The saturation field of the spin-1 Heisenberg two-leg ladder with biquadratic exchange

Each cell n ∈ ℤ has spins aₙ and bₙ of length 1 (ħ = 1), and

H = H₀ − h Sᶻ_total, with H₀ = Σₙ [aₙ·aₙ₊₁ + bₙ·bₙ₊₁ + 2 aₙ·bₙ − (aₙ·aₙ₊₁)² − (bₙ·bₙ₊₁)² − 2 (aₙ·bₙ)²].

Bracket h_sat, the least h at which the polarized state is a ground state.

Bounds and percentage ranges are rounded outwards (lower ends down, upper ends up). Excesses come from the printed numbers.

The polarized state has ⟨H₀⟩ = 2 × 1 + 2 × 1 − 2 × 1 − 2 × 1 = 0 per cell. A magnon (one spin lowered by a step) of momentum k costs an eigenvalue of h + T, where the Hermitian matrix T has

T_aa = −4 + 2 cos k, T_bb = −4 + 2 cos k, T_ab = 2.

With u = cos k, det(h + T) = (h + 2u − 6)(h + 2u − 2). This is h(h − 4) at k = 0 and (h − 8)(h − 4) at k = π. Over all k, the largest root in h occurs at k = π. Below it a magnon lowers the energy, so h_sat ≥ h₁ = 8, where det(h + T) = 4(u + 1)(u + 3).

N magnons that change H₀ by E prove h_sat ≥ −E/N. A site named twice is lowered twice. On Bloch sums of the magnon pairs a₁a₁, a₁b₁, a₁a₂ and b₁b₁ with momentum 0, H₀ changes by [[−14, 4, 4, −2], [4, −8, 0, 4], [4, 0, −8, 0], [−2, 4, 0, −14]], with lowest level at most −19.5372, so h_sat ≥ 9.7686, above h₁. Each row below limits the span from the first magnon to the last, in sites ordered a₁, b₁, a₂, …, which cramps the larger N.

N | greatest span | states | momentum | mean span | h_sat ≥ | above h₁?
2 | 48 | 98 | 0 | 0.5 | 10.2734 | yes
3 | 24 | 648 | π | 7.0 | 9.5326 | yes
4 | 12 | 860 | 0 | 7.0 | 10.1061 | yes
5 | 8 | 756 | π | 5.9 | 9.2836 | yes
6 | 6 | 432 | 0 | 4.9 | 8.5014 | yes

The two magnons favour a₁a₁ (33%), b₁b₁ (33%) and a₁b₁ (17%), with the rest spread over other configurations.

From above, H is the sum of the translates of

K = a₁·a₂ + b₁·b₂ + a₁·b₁ + a₂·b₂ − (a₁·a₂)² − (b₁·b₂)² − (a₁·b₁)² − (a₂·b₂)² − h[(1/2) (aᶻ₁ + aᶻ₂ + bᶻ₁ + bᶻ₂)],

whose polarized state lies below all its states with 1, 2, 3 and 4 magnons beyond h ≈ 8.000, 10.8284, 9.333 and 8.702 respectively (no larger number needs more than the highest of these), so h_sat ≤ 10.829. Longer runs of sites, and added terms that cancel between translates, give these upper bounds:

best cluster tried of each length | equal shares | best terms added | excess over 10.2734 | time
a₁…b₂ | 10.829 | 10.829 | 5.4% | 0.09 s
a₁…a₃ | 12.402 | 10.531 | 2.5% | 0.2 s
a₁…b₃ | 11.425 | 10.413 | 1.4% | 1 s

So 10.2734 ≤ h_sat ≤ 10.413, which exceeds h₁ by 28.4 to 30.2%. The lower bound comes from the row with N = 2 and greatest span 48, and the upper from the row a₁…b₃, by separate certificates that are not printed.

With coupling g on (aₙ·bₙ)², and 2, 3 and 4 magnons kept within spans of only 32, 16 and 10 sites, which can understate or hide their binding:

g | h₁ | reached at | from 2 to 4 magnons | best upper bound on a₁…b₃
−0.5 | 8 | k = π | 8.6852 (N = 2) | 8.9155
−1 | 8 | k = π | 9.1470 (N = 2) | 9.3517
−3 | 8 | k = π | 11.5538 (N = 2) | 11.6454
−4 | 8 | k = π | 12.9136 (N = 2) | 12.9760
−6 | 8 | k = π | 15.7482 (N = 2) | 15.7812